NH₃⁹⁺ as a flat trigonal pyramid: a lower bound from the local energy, built term by term

An electron moves around these fixed nuclei, with positions (x, y, z) in bohr:
  1: charge 7 at (0, 0, 0.001)
  2: charge 1 at (0.166, 0, −0.071)
  3: charge 1 at (−0.083, 0.143, −0.071)
  4: charge 1 at (−0.083, −0.143, −0.071)
E is the ground-state energy. In atomic units, without the constant repulsion between the nuclei, H = −∇²/2 + V, where V is the sum over the nuclei of −(charge)/(distance from the nucleus). Write Δ for ∇².
A variational calculation with many Gaussians gives E ≈ −38.643 (computed). The task is to prove a lower bound without a basis set.

Terms that are alike share a coefficient, and are written as sums:
  Σ is over all the nuclei
  Σ_A is over nucleus 1
  Σ_B is over nuclei 2, 3 and 4
  Σ_K is over the pairs (1, 2), (1, 3) and (1, 4), 0.18 apart
Inside a sum, a is the electron's distance from the first nucleus and b from the second. So |∇a| = 1 and Δa = 2/a, and c = ∇a·∇b is the cosine of the angle between the directions to the two nuclei. Also r² = x² + y² + z².

The local energy of φ = exp(−S) is
  W = Hφ/φ = V + ΔS/2 − |∇S|²/2.
For any state ψ, integration by parts gives ⟨ψ|H − W|ψ⟩ = ∫|∇ψ − ψ∇φ/φ|²/2 ≥ 0, so E ≥ inf W (Barta's inequality). Here S must be finite inside the region. It may have cusps, but no kink across a surface, which would add a delta function to W. W is concave in the coefficients of S, so optimizing them is a convex problem with one constraint for each configuration, and only a few constraints are active. Adding a multiple of f to S changes W at the rate Δf/2 − ∇S·∇f. It can raise the best bound by at most its coefficient times the sum of these rates, weighted by the active constraints' Lagrange multipliers. Limits are for ε → 0⁺. Where W diverges, the constraint is that its leading coefficient is not negative, and the rates are those of that coefficient. The rates use the printed coefficients. Multipliers and optimized values are only computed. The multipliers add up to 1, apart from those where W diverges, and negligible ones are left out. “Proved” means that W ≥ the bound was verified for all configurations by interval arithmetic on boxes, with 1/r as a coordinate far away, and with each pole bounded through its coefficient. Proved bounds are rounded down, and the gaps and their percentages come from the bounds and E as printed.

Start with S = α Σ_A(a) + β Σ_B(a), a product of orbitals on all the nuclei. W's poles at the nuclei must not be negative, so α ≥ 7 and β ≥ 1. But far away all the ∇a are parallel, so |∇S|² tends to at least 100, and the best bound is only −50. S needs each cusp only near its own nucleus.

Each new term comes from a scan of simple ones, with additive constants sized from the variational calculation. Every candidate in turn is added, with all the coefficients roughly optimized, and one is picked by how close its bound comes to the computed E, with a penalty for a long formula. The other candidates shown are sampled afterwards, favouring those that gain, but leaving out any that beat it or nearly tie. Pairs of the candidates shown are tried too, though some may be skipped. A pair is kept only if it looks clearly better than those tried that include the term picked and have no tiny coefficient. The search also tries dropping a term that it added earlier, or changing any additive constant in it. These tries are reported only when they are adopted.

Round 1. About 120 candidates are tried for a term γf, including these:
  f = ln(5 Σ_A(exp(−4a)) + Σ_B(exp(−4a))).
  f = ln(10 Σ_A(exp(−6a)) + Σ_B(exp(−6a))).
  f = Σ_K((a − b)³), Δf = Σ_K(−6a²/b + 30a + 6b²/a − 30b − 12ac + 12bc).
  f = z/(0.01 + r²)², Δf = 24r²z/(0.01 + r²)⁴ − 20z/(0.01 + r²)³.
With all the coefficients optimized again:
  f | best γ | bound
  ln(5 Σ_A(exp(−4a)) + Σ_B(exp(−4a))) | −0.93 | −39.5
  ln(10 Σ_A(exp(−6a)) + Σ_B(exp(−6a))) | −0.59 | −39.3
  Σ_K((a − b)³) | no gain (meaning under about 1% of what is left to gain)
  z/(0.01 + r²)² | no gain
Keep ln(10 Σ_A(exp(−6a)) + Σ_B(exp(−6a))), so that S = α Σ_A(a) + β Σ_B(a) + γ ln(10 Σ_A(exp(−6a)) + Σ_B(exp(−6a))).
With γ = −0.6, β = 0.3 and α = 3.82, E ≥ −39.34 is proved, which leaves a gap of 0.70 to the computed E.
At the optimum, the active constraints are:
  (1) (−0.15, 0.06, −0.09), 0.11 from nucleus 3: multiplier 0.57
  (2) (−0.001, 0, 0.095), 0.094 from nucleus 1: multiplier 0.43

Round 2. About 110 candidates are tried for a term δf, including these:
  f = ln(Σ(a)), for which, with m for the sum, ∇m = Σ((1)∇a), Δm = Σ(2/a) and Δf = Δm/m − |∇m|²/m².
  f = Σ_K(b/(0.5 + a)), Δf = Σ_K(2/(b(0.5 + a)) − 2b/(a(0.5 + a)²) − 2c/(0.5 + a)² + 2b/(0.5 + a)³).
  f = Σ_K(1/(0.03 + ab)), Δf = Σ_K(−2a/(b(0.03 + ab)²) − 2b/(a(0.03 + ab)²) − 2c/(0.03 + ab)² + 2a²/(0.03 + ab)³ + 2b²/(0.03 + ab)³ + 4abc/(0.03 + ab)³).
  f = Σ_K(a/(0.5 + b)), Δf = Σ_K(2/(a(0.5 + b)) − 2a/(b(0.5 + b)²) − 2c/(0.5 + b)² + 2a/(0.5 + b)³).
  f = Σ_K(ln(0.1 + ab)), Δf = Σ_K(2a/(b(0.1 + ab)) + 2b/(a(0.1 + ab)) + 2c/(0.1 + ab) − a²/(0.1 + ab)² − b²/(0.1 + ab)² − 2abc/(0.1 + ab)²).
With all the coefficients optimized again:
  f | rates at (1), (2) | weighted sum | best δ | bound
  ln(Σ(a)) | −5.4, −9.4 | −7.1 | −0.081 | −38.81
  Σ_K(b/(0.5 + a)) | 5.3, −15 | −3.4 | −0.16 | −38.90
  Σ_K(1/(0.03 + ab)) | 710, 680 | 700 | 0.00019 | −39.20
  Σ_K(a/(0.5 + b)) | −13, 8.5 | −3.8 | −0.14 | −38.86
  Σ_K(ln(0.1 + ab)) | −1.4, 20 | 7.8 | 0.077 | −38.86
Keep ln(Σ(a)), so that S = α Σ_A(a) + β Σ_B(a) + γ ln(10 Σ_A(exp(−6a)) + Σ_B(exp(−6a))) + δ ln(Σ(a)).
With δ = −0.08, γ = −0.58, β = 0.413 and α = 3.994, E ≥ −38.818 is proved, which leaves a gap of 0.18.
At the optimum, the active constraints are:
  (1) (−0.12, 0.2, 0.1), 0.18 from nucleus 3: multiplier 0.51
  (2) (−0.045, 0.072, −0.104), 0.087 from nucleus 3: multiplier 0.36
  (3) (0, 0, 0.046), 0.045 from nucleus 1: multiplier 0.13

Round 3. About 100 candidates are tried for a term ηf, including these:
  f = Σ_K(ln(0.1 + (a − b)²)), Δf = Σ_K(4(a − b)/(a(0.1 + (a − b)²)) − 4(a − b)/(b(0.1 + (a − b)²)) + 4(1 − c)/(0.1 + (a − b)²) + 8(a − b)²(c − 1)/(0.1 + (a − b)²)²).
  f = Σ_K((a − b)⁴), Δf = Σ_K(8(a − b)³/a − 8(a − b)³/b + 24(1 − c)(a − b)²).
  f = ln(Σ(1/(0.02 + a²))), for which, with m for the sum, ∇m = Σ((−2a/(0.02 + a²)²)∇a), Δm = Σ(8a²/(0.02 + a²)³ − 6/(0.02 + a²)²) and Δf = Δm/m − |∇m|²/m².
  f = Σ_K(b/(0.5 + a)).
  f = Σ_B(√(0.01 + a²)), Δf = Σ_B(3/√(0.01 + a²) − a²/((0.01 + a²)√(0.01 + a²))).
Two more from the sample are left out, because their weighted sums of rates are unreliable.
With all the coefficients optimized again:
  f | rates at (1), (2), (3) | weighted sum | best η | bound
  Σ_K(ln(0.1 + (a − b)²)) | −1.3, 25, −94 | −3.9 | −0.0068 | −38.792
  Σ_K((a − b)⁴) | 0.030, 0.11, −0.28 | 0.019 | no gain
  ln(Σ(1/(0.02 + a²))) | 24.1, −22.7, −37.4 | −0.74 | no gain
  Σ_K(b/(0.5 + a)) | −9.43, 21.8, −29.1 | −0.74 | −0.065 | −38.778
  Σ_B(√(0.01 + a²)) | −9.64, 12.4, 2.61 | −0.11 | no gain
Keep Σ_K(b/(0.5 + a)), so that S = α Σ_A(a) + β Σ_B(a) + γ ln(10 Σ_A(exp(−6a)) + Σ_B(exp(−6a))) + δ ln(Σ(a)) + η Σ_K(b/(0.5 + a)).
With η = −0.06, δ = −0.057, γ = −0.56, β = 0.4866 and α = 3.955, E ≥ −38.781 is proved, which leaves a gap of 0.14.
At the optimum, the active constraints are:
  (1) (−0.05, 0.08, −0.09), 0.074 from nucleus 3: multiplier 0.31
  (2) (0, 0, 0.08), 0.079 from nucleus 1: multiplier 0.3
  (3) (−0.11, 0.19, 0.06), 0.14 from nucleus 3: multiplier 0.3
  (4) (−0.3, 0.29, 0.6), 0.72 from nucleus 3: multiplier 0.09

Round 4. About 90 candidates are tried for a term ζf, including these:
  f = Σ_K((a − b)²), Δf = Σ_K(12 − 4a/b − 4b/a − 4c).
  f = z²/(0.01 + r²)², Δf = 2/(0.01 + r²)² − 28z²/(0.01 + r²)³ + 24r²z²/(0.01 + r²)⁴.
  f = z/√(0.01 + r²), Δf = 3r²z/((0.01 + r²)²√(0.01 + r²)) − 5z/((0.01 + r²)√(0.01 + r²)).
  f = Σ_K(a/(a + b)), Δf = Σ_K(2/(a(a + b)) − 2(2 + c)/(a + b)² − 2a/(b(a + b)²) + 4a(1 + c)/(a + b)³).
  f = Σ_K(ln(a² + b²)), Δf = Σ_K(12/(a² + b²) − 4a²/(a² + b²)² − 4b²/(a² + b²)² − 8abc/(a² + b²)²).
With all the coefficients optimized again:
  f | rates at (1), (2), (3), (4) | weighted sum | best ζ | bound
  Σ_K((a − b)²) | 2.5, −2.9, −0.25, 0.087 | −0.16 | −0.038 | −38.774
  z²/(0.01 + r²)² | −1000, −11000, 220, 26 | −3500 | −0.000022 | −38.740
  z/√(0.01 + r²) | 43, −110, −9.0, −1.8 | −23 | −0.00096 | −38.761
  Σ_K(a/(a + b)) | −53, 11, −7.6, −0.81 | −15 | −0.0029 | −38.755
  Σ_K(ln(a² + b²)) | 137, −24.4, −105, −61.3 | −1.9 | no gain
Keep z²/(0.01 + r²)², so that S = α Σ_A(a) + β Σ_B(a) + γ ln(10 Σ_A(exp(−6a)) + Σ_B(exp(−6a))) + δ ln(Σ(a)) + η Σ_K(b/(0.5 + a)) + ζz²/(0.01 + r²)².
With ζ = −0.00002, η = −0.07, δ = −0.053, γ = −0.556, β = 0.5002 and α = 3.937, E ≥ −38.743 is proved, which leaves a gap of 0.10.
At the optimum, the active constraints are:
  (1) (−0.09, 0.16, 0.06), 0.13 from nucleus 3: multiplier 0.59
  (2) (−0.07, 0.06, −0.08), 0.084 from nucleus 3: multiplier 0.24
  (3) (−0.32, 0, 0.74), 0.81 from nucleus 1: multiplier 0.07
  (4) (−0.001, 0, 0.029), 0.028 from nucleus 1: multiplier 0.05
  (5) (−0.06, 0, 0.02), 0.063 from nucleus 1: multiplier 0.05

Round 5. About 80 candidates are tried for a term κf, including these:
  f = z/(0.01 + r²)².
  f = ln(Σ(1/(0.3 + a))), for which, with m for the sum, ∇m = Σ((−1/(0.3 + a)²)∇a), Δm = Σ(2/(0.3 + a)³ − 2/(a(0.3 + a)²)) and Δf = Δm/m − |∇m|²/m².
  f = Σ_K(ln(a² + b²)).
  f = ln(0.7 Σ_A(exp(−8a)) + Σ_B(exp(−8a))).
  f = ln(0.7 Σ_A(exp(−15a)) + Σ_B(exp(−15a))).
With all the coefficients optimized again:
  f | rates at (1), (2), (3), (4), (5) | weighted sum | best κ | bound
  z/(0.01 + r²)² | 1700, 4500, 58, −250000, −48000 | −13000 | −0.0000011 | −38.730
  ln(Σ(1/(0.3 + a))) | 4.2, −8.2, 6.7, −26, −7.3 | −0.69 | −0.020 | −38.734
  Σ_K(ln(a² + b²)) | −89.1, 159, −56.2, 138, 149 | −4.0 | no gain
  ln(0.7 Σ_A(exp(−8a)) + Σ_B(exp(−8a))) | 6.4, −31, 60, −96, −23 | −5.4 | −0.0074 | −38.716
  ln(0.7 Σ_A(exp(−15a)) + Σ_B(exp(−15a))) | 0.65, −53, 110, −290, −44 | −21 | −0.0012 | −38.723
Keep ln(0.7 Σ_A(exp(−8a)) + Σ_B(exp(−8a))), so that S = α Σ_A(a) + β Σ_B(a) + γ ln(10 Σ_A(exp(−6a)) + Σ_B(exp(−6a))) + δ ln(Σ(a)) + η Σ_K(b/(0.5 + a)) + ζz²/(0.01 + r²)² + κ ln(0.7 Σ_A(exp(−8a)) + Σ_B(exp(−8a))).
With κ = −0.007, ζ = −0.000024, η = −0.07, δ = −0.052, γ = −0.508, β = 0.4984 and α = 4.17, E ≥ −38.72 is proved, which leaves a gap of 0.077.
At the optimum, the active constraints are:
  (1) (−0.12, 0.016, −0.068), 0.13 from nucleus 3: multiplier 0.52
  (2) (−0.12, 0.2, 0.02), 0.11 from nucleus 3: multiplier 0.29
  (3) (−0.11, 0, 0.74), 0.75 from nucleus 1: multiplier 0.11
  (4) (0, 0, 0.03), 0.029 from nucleus 1: multiplier 0.07
  (5) (−0.05, 0, 0.02), 0.053 from nucleus 1: multiplier 0.01

Round 6. About 70 candidates are tried for a term νf, including these:
  f = ln(Σ(1/(0.05 + a²))), for which, with m for the sum, ∇m = Σ((−2a/(0.05 + a²)²)∇a), Δm = Σ(8a²/(0.05 + a²)³ − 6/(0.05 + a²)²) and Δf = Δm/m − |∇m|²/m².
  f = Σ_K(b/(0.2 + a)), Δf = Σ_K(2/(b(0.2 + a)) − 2b/(a(0.2 + a)²) − 2c/(0.2 + a)² + 2b/(0.2 + a)³).
  f = Σ_K(1/(a + b)), Δf = Σ_K(−2/(a(a + b)²) − 2/(b(a + b)²) + 4(1 + c)/(a + b)³).
  f = Σ_A(ln(0.05 + a)), Δf = Σ_A(2/(a(0.05 + a)) − 1/(0.05 + a)²).
With all the coefficients optimized again:
  f | rates at (1), (2), (3), (4), (5) | weighted sum | best ν | bound
  ln(Σ(1/(0.05 + a²))) | −8.9, 3.7, 18, −18, −19 | −3.0 | −0.0033 | −38.710
  Σ_K(b/(0.2 + a)) | 27, −0.73, −3.0, −260, −52 | −5.2 | −0.0012 | −38.712
  Σ_K(1/(a + b)) | 140, 170, 20, −870, −240 | 61 | 0.00035 | −38.699
  Σ_A(ln(0.05 + a)) | −15, −19, −9.9, 260, 63 | 4.4 | 0.00070 | −38.715
Keep Σ_K(1/(a + b)), so that S = α Σ_A(a) + β Σ_B(a) + γ ln(10 Σ_A(exp(−6a)) + Σ_B(exp(−6a))) + δ ln(Σ(a)) + η Σ_K(b/(0.5 + a)) + ζz²/(0.01 + r²)² + κ ln(0.7 Σ_A(exp(−8a)) + Σ_B(exp(−8a))) + ν Σ_K(1/(a + b)).
With ν = 0.00035, κ = −0.009, ζ = −0.00002, η = −0.085, δ = −0.0386, γ = −0.499, β = 0.507 and α = 4.1753, E ≥ −38.701 is proved, which leaves a gap of 0.058.

In all, S = 4.1753 Σ_A(a) + 0.507 Σ_B(a) − 0.499 ln(10 Σ_A(exp(−6a)) + Σ_B(exp(−6a))) − 0.0386 ln(Σ(a)) − 0.085 Σ_K(b/(0.5 + a)) − 0.00002z²/(0.01 + r²)² − 0.009 ln(0.7 Σ_A(exp(−8a)) + Σ_B(exp(−8a))) + 0.00035 Σ_K(1/(a + b))
gives E ≥ −38.701. The gap is 0.15% of the binding energy, −E.